A one-dimensional cluster ABCD with contact forces

The real line holds one particle A of mass 1, one particle B of mass 3, one particle C of mass 1 and one particle D of mass 3. H = Σpᵢ²/2mᵢ + Σgᵢⱼδ(xᵢ − xⱼ) over six pairs (ħ = 1), where g(AB) = −3, g(AC) = −2, g(AD) = −3, g(BC) = −1, g(BD) = −2 and g(CD) = 1. Is ABCD stable, and where is the bottom E of its spectrum?

Decimal bounds, including those on the margin of stability, are rounded outwards (lower ones down, upper ones up). Percentages come from the printed bounds.

A pair of reduced mass μ has the cusp exp(−κ|x|), with κ = −μg: κ(AB) = 3 × 3/4 = 9/4, κ(AC) = 2 × 1/2 = 1, κ(AD) = 3 × 3/4 = 9/4, κ(BC) = 1 × 3/4 = 3/4, κ(BD) = 2 × 3/2 = 3 and κ(CD) = −1 × 3/4 = −3/4. So AB is bound at −½ × 9/4 × 3 = −27/8, AC is bound at −½ × 1 × 2 = −1, AD is bound at −½ × 9/4 × 3 = −27/8, BC is bound at −½ × 3/4 × 1 = −3/8 and BD is bound at −½ × 3 × 2 = −3.

Hall–Post: the internal kinetic energy is the sum of the pairs' relative ones with weights (mᵢ + mⱼ)/8, and each weight divides that pair's energy. Dropping the CD repulsion leaves E ≥ −(27/8)/(1/2) − 1/(1/4) − (27/8)/(1/2) − (3/8)/(1/2) − 3/(3/4) = −89/4 = −22.2500.

Barta: E is at least the least Hψ/ψ of any positive ψ. The product ψ of the six cusps cancels every δ, and decays in each gap at the rate a = Σκ of the pairs spanning it. With vᵢ = −∂ᵢ ln ψ/mᵢ, the twelve orderings up to reflection have
ordering | a | v | Hψ/ψ = −Σ½mv² | probability
ABCD | 11/2, 7, 9/2 | −11/2, −1/2, 5/2, 3/2 | −22 | 0.0232
ABDC | 11/2, 7, 1 | −11/2, −1/2, 2, 1 | −22 | 0.1044
ACBD | 11/2, 9/2, 9/2 | −11/2, 1, 0, 3/2 | −19 | 0.0361
ACDB | 11/2, 9/2, 6 | −11/2, 1, −1/2, 2 | −22 | 0.0271
ADBC | 11/2, 11/2, 1 | −11/2, 0, 3/2, 1 | −19 | 0.1329
ADCB | 11/2, 11/2, 6 | −11/2, 0, −1/2, 2 | −85/4 | 0.0222
BACD | 6, 7, 9/2 | −2, −1, 5/2, 3/2 | −13 | 0.0213
BADC | 6, 7, 1 | −2, −1, 2, 1 | −13 | 0.0957
BCAD | 6, 11/2, 9/2 | −2, 1/2, 1, 3/2 | −10 | 0.0271
BDAC | 6, 9/2, 1 | −2, 1/2, 7/2, 1 | −13 | 0.1489
CABD | 1, 9/2, 9/2 | −1, −7/2, 0, 3/2 | −10 | 0.1986
CBAD | 1, 11/2, 9/2 | −1, −3/2, 1, 3/2 | −31/4 | 0.1625
The least value, in ABCD, ABDC and ACDB, proves E ≥ −22. The probabilities go as 1/Πa, and averaging with their unrounded values gives E ≤ −14.0596.

The v need not be a gradient. Squaring ∂ᵢ + mᵢvᵢ proves E ≥ −max Σ½mv² whenever the separation speeds of two neighbours, before and after their exchange, add up to at least −2g: 6 for AB, 4 for AC, 6 for AD, 2 for BC, 4 for BD and −2 for CD. The optimum rounds to this, with v reversed and negated in mirror images.
ordering | v | Σ½mv²
ABCD | −4.45, −0.45, 2.43, 1.12 | 15.03905
ABDC | −4.51, −0.46, 1.65, 0.96 | 15.032
ACBD | −4.69, 0.66, −0.22, 1.57 | 14.9858
ACDB | −4.44, 1.14, −0.56, 1.65 | 15.06075
ADBC | −4.59, −0.41, 1.48, 1.36 | 14.9966
ADCB | −4.56, −0.08, −0.38, 1.74 | 15.02
BACD | −2.3, −0.3, 2.74, 1.49 | 15.06395
BADC | −2.32, −0.37, 2.01, 1.26 | 14.996
BCAD | −2.27, −0.32, 0.64, 2.16 | 14.98375
BDAC | −2, 0.07, 3.69, 2.11 | 15.04145
CABD | −2.3, −3.65, 0.02, 1.95 | 15.0106
CBAD | −1.89, −1.84, 0.49, 2.31 | 14.98865
In ADBC, for instance, AD has 4.18 + 1.82 = 6 with DABC, DB has 1.89 + 2.11 = 4 with ABDC and BC has −0.12 + 2.12 = 2 with ADCB. Hence E ≥ −15.06395.

For an upper bound, let the rate in a gap depend freely on the two groups that it separates: a = 4.9 for A–BCD, 6.2 for B–ACD, 1.5 for C–ABD, 5.4 for D–ABC, 6.9 for AB–CD, 5.1 for AC–BD and 6.1 for AD–BC.
ordering | probability, rounded to sum to 1 | v | Σ½mv² | contacts Σga
ABCD | 0.0349 | −4.9, −2/3, 1.5, 1.8 | 18.66 | −14.7 − 6.9 + 5.4 = −16.2
ABDC | 0.1255 | −4.9, −2/3, 1.8, 1.5 | 18.66 | −14.7 − 13.8 + 1.5 = −27
ACBD | 0.0472 | −4.9, −0.2, −0.1, 1.8 | 16.90 | −9.8 − 5.1 − 10.8 = −25.7
ACDB | 0.0411 | −4.9, −0.2, −11/30, 31/15 | 18.63 | −9.8 + 5.1 − 12.4 = −17.1
ADBC | 0.1420 | −4.9, −0.4, 23/15, 1.5 | 16.90 | −14.7 − 12.2 − 1.5 = −28.4
ADCB | 0.0343 | −4.9, −0.4, −0.1, 31/15 | 18.66 | −14.7 + 6.1 − 6.2 = −14.8
BACD | 0.0275 | −31/15, −0.7, 1.5, 1.8 | 12.64 | −18.6 − 13.8 + 5.4 = −27
BADC | 0.0992 | −31/15, −0.7, 1.8, 1.5 | 12.64 | −18.6 − 20.7 + 1.5 = −37.8
BCAD | 0.0312 | −31/15, 0.1, 0.7, 1.8 | 11.52 | −6.2 − 12.2 − 16.2 = −34.6
BDAC | 0.1342 | −31/15, 11/30, 3.6, 1.5 | 14.21 | −12.4 − 15.3 − 3 = −30.7
CABD | 0.1541 | −1.5, −3.6, −0.1, 1.8 | 12.48 | −3 − 15.3 − 10.8 = −29.1
CBAD | 0.1288 | −1.5, −23/15, 0.7, 1.8 | 9.757 | −1.5 − 18.3 − 16.2 = −36
The unrounded entries give E ≤ −14.5802, and sums of 3, 8 and 24 such functions give −14.6413, −14.6968 and −14.7192 (1.2 s).

Against E ≤ −14.7192, relative gaps are 51% for Hall–Post, 49% for Barta and 2.0% for the unrounded v, whose bound is −15.0155 (30 ms). Dropping the CD repulsion lowers that to −16.167. Uncertified, the optimum's multipliers (and the trial state) give probability 0.151 (0.147) to ADBC, 0.125 (0.143) to CABD and 0.149 (0.136) to ABDC, the trial state's three likeliest orderings, while ⟨δ⟩ is 3.21 (3.14) for AB, 1.48 (1.32) for AC, 3.16 (3.10) for AD, 1.28 (1.30) for BC, 3.80 (3.89) for BD and 0.91 (1.03) for CD.

The same bound on the fragments gives thresholds of at least −13.2751 for C + ABD, at least −5.8624 for D + ABC, at least −4.2150 for B + ACD, −4 for AC + BD, −15/4 for AD + BC, −27/8 for AB + CD and at least −3.0410 for A + BCD. So ABCD is stable, by at least 1.4441, or about 9.8% of |E|.